Sums of squares for a spin-½ chain of period two with XZ, ZZ and Z terms

Each cell n ∈ ℤ has two spins ½, with Pauli matrices (Xₙ, Yₙ, Zₙ) and (X′ₙ, Y′ₙ, Z′ₙ), and

H = Σₙ [−X′ₙZₙ₊₁ + XₙZ′ₙ − 1.5 ZₙZ′ₙ + Zₙ].

Bound the ground-state energy per cell, e, by writing H as a constant plus squares.

Bounds are rounded outwards (lower ones down, upper ones up), but values after ≈ are rounded to the nearest. Gaps come from the printed numbers.

Term by term, e ≥ −4.5. Anticommuting terms do better: (−X′₁Z₂ + X₁Z′₁ − 1.5Z₁Z′₁)² = 4.25, which leaves Z₁, so e ≥ −1 − √4.25 ≥ −3.062.

A square A†A has a nonnegative mean, and a Pauli string's lies in [−1, 1]. Write ≃ for equality once summed over translates.
A = 3 + 3Z₁ + X₁Z′₁ has A†A = 19 + 18Z₁ + 6X₁Z′₁.
B = 12 + 4X₁Z′₁ − 9Z₁Z′₁ − 6X′₁Z₂ has B†B = 277 + 96X₁Z′₁ − 216Z₁Z′₁ − 144X′₁Z₂.
The summand of H is then ≃ (1/18) A†A + (1/144) B†B − 143/48, so e ≥ −143/48 ≈ −2.9792.

Matrix-product states of bond dimension χ give e ≤ −2.957219 (χ = 2) and −2.957228 (χ = 4 to 32). From its unrounded means, the best has ⟨A†A⟩ = 0.063 and ⟨B†B⟩ = 2.65. With their weights these contribute 0.0035 + 0.0184 = 0.0219, which up to rounding is its excess over −143/48. The best product state found has −2.930313, which puts the correlation energy at about 0.026915. Gaps to −2.957228 below are fractions of that.

A semidefinite program finds the best squares built from all strings, of limited length, in a window of sites (ordered 1, 1′, 2, …), with leftover terms of H bounded by their size:

most factors | most sites spanned | window | strings | e ≥ | gap | time
1 | 1 | 4 | 13 | −3.140 | 679% | 0.02 s
1 | 1 | 12 | 37 | −3.137 | 668% | 0.03 s
2 | 2 | 4 | 40 | −2.95757 | 1.3% | 0.04 s
2 | 2 | 10 | 112 | −2.957242 | 0.052% | 0.8 s
2 | 3 | 6 | 100 | −2.957232 | 0.015% | 0.4 s
3 | 3 | 4 | 112 | −2.95754 | 1.2% | 0.2 s
3 | 3 | 6 | 208 | −2.957230 | 0.0074% | 4 s

So −2.957230 ≤ e ≤ −2.957228. The lower bound comes from the row (3, 3, 6), by a separate certificate that is not printed.

uncertified mean | best row's optimum | trial state
X′ₙZₙ₊₁ | 0.497 | 0.497
XₙZ′ₙ | −0.304 | −0.304
ZₙZ′ₙ | 0.803 | 0.803
Zₙ | −0.951 | −0.951